An electron in a ring with a magnetic field and a Neumann wall: local-energy bounds

In effective atomic units, H = ½(−i∇ + A)² acts in the 2D continuum region 1 < r < 4, with ∂ψ/∂r = 0 at r = 1 and ψ = 0 at r = 4. The vector potential A_φ = 0.25r describes a uniform field B = 0.5. States go as e^(imφ). Bound E, the lowest level with m = −1, from both sides. Levels are counted within that sector.

Bounds, including intermediate ones, are rounded outwards (lower ones down, upper ones up). Gaps and shortfalls come from the printed numbers.

Here ½(m/r + A_φ)² = 0.5/r² − 0.25 + 0.03125r². Since −0.25 + 0.03125r² ≥ −7/32, and the lowest level without it is at least 0.3779, E ≥ 0.1591.

Put r = 1 + 3x and write the radial function as f(x). On 0 < x < 1,
  Hf = [−(16 + 96x + 144x²)f″ − (48 + 144x)f′ + (81 − 324x − 162x² + 972x³ + 729x⁴)f]/(288 + 1728x + 2592x²).
The boundary conditions are f′(0) = 0 and f(1) = 0. If f > 0 inside, E lies between the extremes of the local energy e = Hf/f (Barta). For e to stay finite, f needs f″(1) = −(3/4)f′(1).

For f = a₀ + a₁x + a₂x² + a₃x³ that means a₁ = 0, a₀ + a₁ + a₂ + a₃ = 0 and 3a₁ + 14a₂ + 33a₃ = 0, so f = 19 − 33x² + 14x³ = (1 − x)(19 + 19x − 14x²). Then e = (865 + 1533x + 2592x² + 6642x³ + 11529x⁴ + 81x⁵ − 3402x⁶)/(1824 + 12768x + 26016x² + 8352x³ − 12096x⁴), which is least near x = 0.33 and greatest at x = 1, so 0.224 ≤ E ≤ 155/288.

Degree 6 allows:
  f = (1 − x)(13 + 13x + 10x² − 51x³ + 41x⁴ − 10x⁵) = 13 − 3x² − 61x³ + 92x⁴ − 51x⁵ + 10x⁶,
  f′ = −6x − 183x² + 368x³ − 255x⁴ + 60x⁵,
  f″ = −6 − 366x + 1104x² − 1020x³ + 300x⁴,
  (288 + 1728x + 2592x²)·Hf = 1149 + 2508x + 25635x² − 19605x³ − 69429x⁴ + 124947x⁵ − 110889x⁶ + 49977x⁷ + 15876x⁸ − 27459x⁹ + 7290x¹⁰,
  e = (383 + 1219x + 9764x² + 3229x³ − 19914x⁴ + 21735x⁵ − 15228x⁶ + 1431x⁷ + 6723x⁸ − 2430x⁹)/(1248 + 8736x + 19680x² + 12096x³ − 16800x⁴ − 21408x⁵ + 29664x⁶ − 8640x⁷).
Expand both polynomials in x^j(1 − x)^(9 − j):
j | numerator | denominator | ratio
0 | 383 | 1248 | 0.3069
1 | 4666 | 19968 | 0.2337
2 | 33304 | 134496 | 0.2476
3 | 137881 | 499296 | 0.2762
4 | 321026 | 1115520 | 0.2878
5 | 445928 | 1533600 | 0.2908
6 | 379328 | 1300800 | 0.2916
7 | 188416 | 668160 | 0.2820
8 | 52192 | 193536 | 0.2697
9 | 6912 | 24576 | 0.2813
The denominators are positive, so f has no other zero and e is a weighted mean of the ratios. Rows 1 and 0, rounded outwards, prove 0.2336 ≤ E ≤ 0.3069. Subdivision sharpens that to 0.2587 ≤ E ≤ 0.3069, with e least near x = 0.12.

The next level in the sector is Δ ≈ 1.18 higher. Polynomials fitted to flatten e about a numerical solution's energy, checked exactly, give:
degree | lower | upper | gap/Δ | seconds
5 | 0.242 | 0.338 | 0.081 | 0.008
7 | 0.268 | 0.286 | 0.015 | 0.01
9 | 0.2744 | 0.2779 | 0.0030 | 0.01
11 | 0.27581 | 0.27636 | 4.7e-4 | 0.02
14 | 0.276058 | 0.276091 | 2.8e-5 | 0.03
17 | 0.2760736 | 0.2760755 | 1.6e-6 | 0.04
21 | 0.276074524 | 0.276074556 | 2.7e-8 | 0.05

At E ≈ 0.27607 the eigenfunction's series begins 1 + 0.0466x² − 8.48x³ + 27.1x⁴ − 76.6x⁵, and f/13 begins 1 − 0.231x² − 4.69x³ + 7.08x⁴ − 3.92x⁵. The printed f of degree 6 has ⟨r⟩ ≈ 2.046, against 2.039 for the eigenfunction (both uncertified). Its bounds are 0.041 Δ apart, while its mean energy is only 3.6e-5 Δ above E (from unrounded values). The comparison bound falls short of the best upper bound by 0.099 Δ (potential's minimum).

Local-energy bounds on the lowest level at five values of m:
m | lower | upper
1 | 0.7760 | 0.7761
0 | 0.3578 | 0.3579
−1 | 0.2760 | 0.2761
−2 | 0.4494 | 0.4495
−3 | 0.7235 | 0.7236
So E lies below every level of m = 1, 0, −2 and −3.